NH₄¹⁰⁺ as a centred tetrahedron: a lower bound from the local energy of a combination of Slater functions

An electron moves around these fixed nuclei, with positions (x, y, z) in bohr:
  1: charge 7 at (0, 0, 0)
  2: charge 1 at (0.49, 0, 0.346)
  3: charge 1 at (0, 0.49, −0.346)
  4: charge 1 at (0, −0.49, −0.346)
  5: charge 1 at (−0.49, 0, 0.346)
E is the ground-state energy. In atomic units, without the constant repulsion between the nuclei, H = −∇²/2 + V, where V is the sum over the nuclei of −(charge)/(distance from the nucleus). Write Δ for ∇².
A variational calculation with many Gaussians gives E ≈ −31.164 (computed). The task is to prove a lower bound without a basis set.

Terms that are alike share a coefficient, and are written as sums:
  Σ is over all the nuclei
  Σ_A is over nucleus 1
  Σ_B is over nuclei 2, 3, 4 and 5
  Σ_K is over the pairs (1, 2), (1, 3), (1, 4) and (1, 5), 0.60 apart
Inside a sum, a is the electron's distance from the first nucleus and b from the second. So |∇a| = 1 and Δa = 2/a, and c = ∇a·∇b is the cosine of the angle between the directions to the two nuclei. Also r² = x² + y² + z².

For a positive function P, which may have cusps but no kink across a surface, the local energy of φ = P is
  W = Hφ/φ = V − ΔP/(2P).
For any state ψ, integration by parts gives ⟨ψ|H − W|ψ⟩ = ∫|∇ψ − ψ∇φ/φ|²/2 ≥ 0, so E ≥ inf W (Barta's inequality). If P is a linear combination of fixed functions, W ≥ a given bound is one linear constraint on the coefficients for each point, so the best bound comes from linear programs, and needs no integrals. Only a few constraints are active. Adding a multiple of f to P changes W at the rate ((V − W)f − Δf/2)/P. The sum of these rates, weighted by the active constraints' Lagrange multipliers, is the rate at which the best bound starts to change, so it gives the coefficient's sign. The exception is an f that outgrows P far away, as a negative coefficient would then make P negative. Limits are for ε → 0⁺. Where W diverges, the constraint is that its leading coefficient is not negative, and the rates are those of that coefficient. The rates use the printed coefficients. Multipliers and optimized values are only computed. The multipliers add up to 1, apart from those where W diverges, and negligible ones are left out. “Proved” means that P > 0 and W ≥ the bound were verified for all configurations by interval arithmetic on boxes, with 1/r as a coordinate far away, and with each pole bounded through its coefficient. Proved bounds are rounded down, and the gaps and their percentages come from the bounds and E as printed.

Far away, W tends to −k²/2 if P falls off as exp(−kr), so the bound can only approach E if k ≤ √(−2E) ≈ 7.89. Start with equal orbitals on all the nuclei, P = Σ(exp(−6.9a)). At a nucleus, W has a pole with coefficient 6.9/P minus the charge. For one nucleus of each kind:
  nucleus 1: P ≈ 1.064, coefficient −0.515
  nucleus 2: P ≈ 1.019, coefficient 5.771
A negative pole leaves W unbounded below, so this gives no bound.

Each new term comes from a scan of simple ones, with exponents and constants sized from the variational calculation. Every candidate in turn is added, with all the coefficients roughly optimized, and is set aside if that fails or makes them very large. One of the rest is picked by how close its bound comes to the computed E, with a penalty for a long formula. The other candidates shown are sampled afterwards, favouring those that gain, but leaving out any that beat it or nearly tie. Pairs of the candidates shown are tried too, though some may be skipped. A pair is kept only if it looks clearly better than those tried that include the term picked and have no tiny coefficient. The search also tries dropping a term that it added earlier. These tries are reported only when they are adopted.

Round 1. About 55 candidates are tried for a term βf, including these:
  f = Σ_K(exp(−1.38a − 5.52b)), Δf = Σ_K((−2.76/a − 11.04/b + 1.9044(17 + 8c)) exp(−1.38a − 5.52b)).
  f = Σ_A(exp(−6.9a)/(0.5 + a)), Δf = Σ_A((−13.8/(a(0.5 + a)) + 47.61/(0.5 + a) − 2/(a(0.5 + a)²) + 13.8/(0.5 + a)² + 2/(0.5 + a)³) exp(−6.9a)).
  f = Σ_A(exp(−10a)), Δf = Σ_A((100 − 20/a) exp(−10a)).
  f = Σ_K((a² − b²) exp(−10a)), Δf = Σ_K((−60a + 20b²/a + 100a² − 100b² + 40bc) exp(−10a)).
With all the coefficients optimized again:
  f | best β | bound
  Σ_K(exp(−1.38a − 5.52b)) | −0.67 | −40
  Σ_A(exp(−6.9a)/(0.5 + a)) | 0.72 | −36
  Σ_A(exp(−10a)) | 0.24 | −37
  Σ_K((a² − b²) exp(−10a)) | −0.17 | −37
Keep Σ_A(exp(−6.9a)/(0.5 + a)), so that P = Σ(exp(−6.9a)) + β Σ_A(exp(−6.9a)/(0.5 + a)).
With β = 0.7, E ≥ −36.1 is proved, which leaves a gap of 4.9 to the computed E.
At the optimum, the active constraint is:
  (1) (0.17, 0, 0.12), 0.21 from nucleus 1: multiplier 1

Round 2. About 55 candidates are tried for a term γf, including these:
  f = Σ_K((a² − b²) exp(−20a)), Δf = Σ_K((−120a + 40b²/a + 400a² − 400b² + 80bc) exp(−20a)).
  f = Σ_K((b − a) exp(−6.9b)), Δf = Σ_K((−2/a + 2/b − 13.8(b − a)/b + 13.8(c − 1) + 47.61(b − a)) exp(−6.9b)).
  f = Σ_K((b² − a²) exp(−10b)), Δf = Σ_K((20a²/b − 60b − 100a² + 40ac + 100b²) exp(−10b)).
  f = Σ_B(exp(−6.9a)), Δf = Σ_B((47.61 − 13.8/a) exp(−6.9a)).
  f = Σ_K(exp(−1.38a − 5.52b)).
  f = Σ_B(a² exp(−6.9a)), Δf = Σ_B((6 − 41.4a + 47.61a²) exp(−6.9a)). It outgrows P far away, so γ ≥ 0.
  f = Σ_A(a³ exp(−6.9a)), Δf = Σ_A((12a − 55.2a² + 47.61a³) exp(−6.9a)). It outgrows P far away, so γ ≥ 0.
With all the coefficients optimized again:
  f | rate at (1) | best γ | bound
  Σ_K((a² − b²) exp(−20a)) | 4.3 | 0.22 | −35.5
  Σ_K((b − a) exp(−6.9b)) | 1.6 | 1.3 | −35.2
  Σ_K((b² − a²) exp(−10b)) | 0.28 | 1.8 | −35.7
  Σ_B(exp(−6.9a)) | −2.1 | −0.97 | −31.7
  Σ_K(exp(−1.38a − 5.52b)) | 0.28 | 0.49 | −36.0
  Σ_B(a² exp(−6.9a)) | −0.0075 | no gain (meaning under about 1% of what is left to gain)
  Σ_A(a³ exp(−6.9a)) | −0.13 | no gain
Keep Σ_B(exp(−6.9a)), so that P = Σ(exp(−6.9a)) + β Σ_A(exp(−6.9a)/(0.5 + a)) + γ Σ_B(exp(−6.9a)).
With γ = −0.97 and β = 0.031, E ≥ −31.75 is proved, which leaves a gap of 0.59.
At the optimum, the active constraints are:
  (1) (0.26, 0, 0.18), 0.28 from nucleus 2: multiplier 0.9
  (2) (0, 0.03, −0.02), 0.036 from nucleus 1: multiplier 0.1

Round 3. About 50 candidates are tried for a term δf, including these:
  f = r² exp(−6.9√(0.1 + r²)), Δf = (6 + 47.61r⁴/(0.1 + r²) + 6.9r⁴/((0.1 + r²)√(0.1 + r²)) − 48.3r²/√(0.1 + r²)) exp(−6.9√(0.1 + r²)). It outgrows P far away, so δ ≥ 0.
  f = Σ_K(ab exp(−5a − 5b)), Δf = Σ_K((2a/b + 2b/a − 10a(2 + c) − 10b(2 + c) + 2c + 50ab(1 + c)) exp(−5a − 5b)).
  f = Σ_K(a exp(−6.9b)), Δf = Σ_K((2/a − 13.8a/b + 47.61a − 13.8c) exp(−6.9b)). It outgrows P far away, so δ ≥ 0.
  f = Σ_K(exp(−6.9a)/(0.2 + b)), Δf = Σ_K((−13.8/(a(0.2 + b)) + 47.61/(0.2 + b) − 2/(b(0.2 + b)²) + 13.8c/(0.2 + b)² + 2/(0.2 + b)³) exp(−6.9a)).
  f = Σ_B(exp(−6.9a)/(0.5 + a)), Δf = Σ_B((−13.8/(a(0.5 + a)) + 47.61/(0.5 + a) − 2/(a(0.5 + a)²) + 13.8/(0.5 + a)² + 2/(0.5 + a)³) exp(−6.9a)).
With all the coefficients optimized again:
  f | rates at (1), (2) | weighted sum | best δ | bound
  r² exp(−6.9√(0.1 + r²)) | 0.39, −0.42 | 0.31 | 0.33 | −31.67
  Σ_K(ab exp(−5a − 5b)) | 1.0, −2.9 | 0.61 | 0.29 | −31.64
  Σ_K(a exp(−6.9b)) | −11, −2.7 | −10 | no gain
  Σ_K(exp(−6.9a)/(0.2 + b)) | 21, −4.9 | 18 | 0.051 | −31.35
  Σ_B(exp(−6.9a)/(0.5 + a)) | −6.6, −13 | −7.2 | −0.019 | −31.62
Keep Σ_K(exp(−6.9a)/(0.2 + b)), so that P = Σ(exp(−6.9a)) + β Σ_A(exp(−6.9a)/(0.5 + a)) + γ Σ_B(exp(−6.9a)) + δ Σ_K(exp(−6.9a)/(0.2 + b)).
With δ = 0.05, γ = −0.995 and β = 0.047, E ≥ −31.347 is proved, which leaves a gap of 0.18.
At the optimum, the active constraints are:
  (1) (0, 0.09, 0.07), 0.11 from nucleus 1: multiplier 0.96
  (2) (0.45, 0.14, 0.21), 0.20 from nucleus 2: multiplier 0.04

Round 4. So far k = 6.9. Try other values in P = Σ(exp(−ka)) + β Σ_A(exp(−ka)/(0.5 + a)) + γ Σ_B(exp(−ka)) + δ Σ_K(exp(−ka)/(0.2 + b)), optimizing the coefficients for each:
  k = 5.6: set aside (meaning that the optimization failed, or made a coefficient far larger)
  k = 6.3: −32.037
  k = 6.8: set aside
  k = 6.9: −31.346
  k = 7.4: set aside
  k = 7.8: set aside
So k stays at 6.9.

Round 5. About 45 candidates are tried for a term ηf, including these:
  f = Σ_K((a² − b²) exp(−20a)).
  f = r² exp(−6.9√(0.03 + r²)), Δf = (6 + 47.61r⁴/(0.03 + r²) + 6.9r⁴/((0.03 + r²)√(0.03 + r²)) − 48.3r²/√(0.03 + r²)) exp(−6.9√(0.03 + r²)). It outgrows P far away, so η ≥ 0.
  f = Σ_A(a exp(−10a)), Δf = Σ_A((2/a − 40 + 100a) exp(−10a)).
  f = exp(−10√(0.03 + r²)), Δf = (100r²/(0.03 + r²) + 10r²/((0.03 + r²)√(0.03 + r²)) − 30/√(0.03 + r²)) exp(−10√(0.03 + r²)).
  f = Σ_K(exp(−5.52a − 1.38b)), Δf = Σ_K((−11.04/a − 2.76/b + 1.9044(17 + 8c)) exp(−5.52a − 1.38b)).
With all the coefficients optimized again:
  f | rates at (1), (2) | weighted sum | best η | bound
  Σ_K((a² − b²) exp(−20a)) | 15, 0.19 | 14 | 0.0037 | −31.301
  r² exp(−6.9√(0.03 + r²)) | −0.84, 2.5 | −0.71 | no gain
  Σ_A(a exp(−10a)) | 0.71, −0.43 | 0.66 | 0.14 | −31.264
  exp(−10√(0.03 + r²)) | 2.8, −1.8 | 2.6 | 0.040 | −31.268
  Σ_K(exp(−5.52a − 1.38b)) | −4.4, 14 | −3.7 | −0.025 | −31.275
Keep Σ_A(a exp(−10a)), so that P = Σ(exp(−6.9a)) + β Σ_A(exp(−6.9a)/(0.5 + a)) + γ Σ_B(exp(−6.9a)) + δ Σ_K(exp(−6.9a)/(0.2 + b)) + η Σ_A(a exp(−10a)).
With η = 0.14, δ = 0.05, γ = −0.99 and β = 0.0722, E ≥ −31.265 is proved, which leaves a gap of 0.10.

In all, P = Σ(exp(−6.9a)) + 0.0722 Σ_A(exp(−6.9a)/(0.5 + a)) − 0.99 Σ_B(exp(−6.9a)) + 0.05 Σ_K(exp(−6.9a)/(0.2 + b)) + 0.14 Σ_A(a exp(−10a))
gives E ≥ −31.265. The gap is 0.32% of the binding energy, −E.